Ising model on the stretched diamond lattice, with J₁, J₂, W and h

The infinite stretched diamond lattice has sites (0,0,0), (1,1,1), repeated with periods (2,2,0), (2,−2,0) and (2,0,2), with metric R² = x² + y² + 3z². Each site has a spin σ = ±1, and H = Σ J σᵢσⱼ + Σ W σᵢσⱼσₖ − Σ h σᵢ, counting each pair once, with couplings labelled by symmetry class. W acts on every image of the triangle (0,0,0), (2,2,0), (1,1,1) (2 per site).

class | R² | example | pairs per site
1 | 5 | (0,0,0) to (1,1,1) | 2
2 | 8 | (0,0,0) to (2,2,0) | 2

Bound the ground-state energy per site, E₀, for (J₁, J₂, W, h) = (3, 1, −1, 1), (2, 1, 1, 1) and (−3, 2, 1, 3).

With spatial averages M = ⟨σ⟩, C = ⟨σᵢσⱼ⟩ and T = ⟨σᵢσⱼσₖ⟩, the energy per site is E = 2J₁C₁ + 2J₂C₂ + 2WT − hM. An inequality that holds in every state of a small cluster can be averaged over all the cluster's symmetry images. That makes it a linear constraint on these moments in any configuration, periodic or not. Below, a, b, c, … are the values on a cluster's sites, in order, and brackets give the classes of their pairs. Each step adds a constraint that the last optimum violates, and minimizes E again. The steps were picked from a wider search, with the final certificate known.

For (3, 1, −1, 1), E = −M + 6C₁ + 2C₂ − 2T. Term by term, E ≥ −11 at the moments (M, C₁, C₂, T) = (1, −1, −1, 1).
On the pair a (0,0,0), b (1,1,1) [in class 1], L₁ = ⟨(1−a)(1−b)⟩ = 1 − 2M + C₁ ≥ 0. It was −2 at the last optimum; now linear programming gives E ≥ −10 at (0, −1, −1, 1).
On the triangle a (0,0,0), b (2,2,0), c (1,1,1) [ac, bc in class 1; ab in 2], ⟨(a+b+c)²⟩ = 3 + 4C₁ + 2C₂ ≥ 1, as the sum is odd, so L₂ = 1 + 2C₁ + C₂ ≥ 0. It was −2; now E ≥ −6 at (0, −1, 1, 1).
On (0,0,0), (2,2,0), (1,1,1) [ac, bc in 1; ab in 2; abc in T], L₃ = ⟨(1−a)(1−b)(1−c)⟩ = 1 − 3M + 2C₁ + C₂ − T ≥ 0. It was −1; now E ≥ −17/3 at (−1/3, −1, 1, 1).
On the sites of L₁, L₄ = ⟨(1+a)(1+b)⟩ = 1 + 2M + C₁ ≥ 0. It was −2/3; now E ≥ −13/3 at (−1/3, −1/3, −1/3, 1).
The certificate is E + 13/3 = (1/3)L₂ + (5/3)L₃ + 2L₄ + (1/3)(1 − T), in which no term is negative. From above, a search of periodic cells suggests σ = +1 only where y ≡ 0 mod 3 (6-site cell). Per cell 8 of 12 and 8 of 12 pairs are antiparallel, which matches the optimum, so E₀ = −13/3.
Relative to the ordering energy (a uniformly random configuration’s energy minus this one’s), 13/3, the gap went 154%, 131%, 38%, 31%, 0, and dropping one constraint reopens it to 2.2% (L₂), 38% (L₃) or 31% (L₄). For general couplings the multipliers are (14J₂ − 4J₁ − h)/3 on L₂, (4J₁ − 8J₂ + h)/3 on L₃, 2J₁ − 4J₂ on L₄ and (8J₂ − 4J₁ − 6W − h)/3 on (1 − T). Varying h alone, the proof holds for −4 ≤ h ≤ 2. Above 2 the structure is beaten by σ = −1 only where x ≡ 1 mod 2 (2-site cell), with moments (0, −1, 1, 0).

For (2, 1, 1, 1), E = −M + 4C₁ + 2C₂ + 2T. With L₁ to L₄, E ≥ −13/3 at (1/3, −1/3, −1/3, −1).
The certificate is E + 13/3 = (5/3)L₂ + (1/3)L₃ + (7/3)(1 + T). Take σ = −1 only where y ≡ 0 mod 3 (6-site cell). Per cell 8 of 12 and 8 of 12 pairs are antiparallel, which matches the optimum, so E₀ = −13/3.
Relative to the ordering energy, 13/3, dropping one constraint reopens the gap to 55% (L₂) or 3.8% (L₃). The simpler choice of σ = −1 only where x ≡ 1 mod 2 (2-site cell) has moments (0, −1, 1, 0), so the certificate's nonzero term is 1 + T = 1, and it lies (7/3)·1 = 7/3 above the lower bound.

For (−3, 2, 1, 3), E = −3M − 6C₁ + 4C₂ + 2T. With L₁ to L₄, E ≥ −15 at (1, 1, −1, −1).
On (0,0,0), (2,2,0) [in class 2], L₅ = ⟨(1−a)(1−b)⟩ = 1 − 2M + C₂ ≥ 0. It was −2; now E ≥ −12 at (0, 1, −1, −1).
On the sites of L₂, (a+b−c)² ≥ 1 gives L₆ = 1 − 2C₁ + C₂ ≥ 0. It was −2; now E ≥ −7 at (1, 1, 1, −1).
On the sites of L₃, L₇ = ⟨(1−a)(1−b)(1+c)⟩ = 1 − M − 2C₁ + C₂ + T ≥ 0. It was −2; now E ≥ −4 at (0, 0, −1, 0).
The certificate is E + 4 = (1/2)L₅ + L₆ + 2L₇ + (1/2)(1 + C₂). Take σ = −1 only where y ≡ 0, 3 mod 4 (4-site cell). Per cell 4 of 8 and 8 of 8 pairs are antiparallel, which matches the optimum, so E₀ = −4.
Relative to the ordering energy, 4, the gap went 275%, 200%, 75%, 0, and dropping one constraint reopens it to 25% (L₆) or 75% (L₇). Dropping just L₅ costs nothing. As M = −(1/2)L₅ + (1/2)(1 + C₂), any configuration within ε of E₀ has −ε ≤ M ≤ ε.

The searches whose results were kept took 0.02 s, with candidate clusters and inequalities already listed.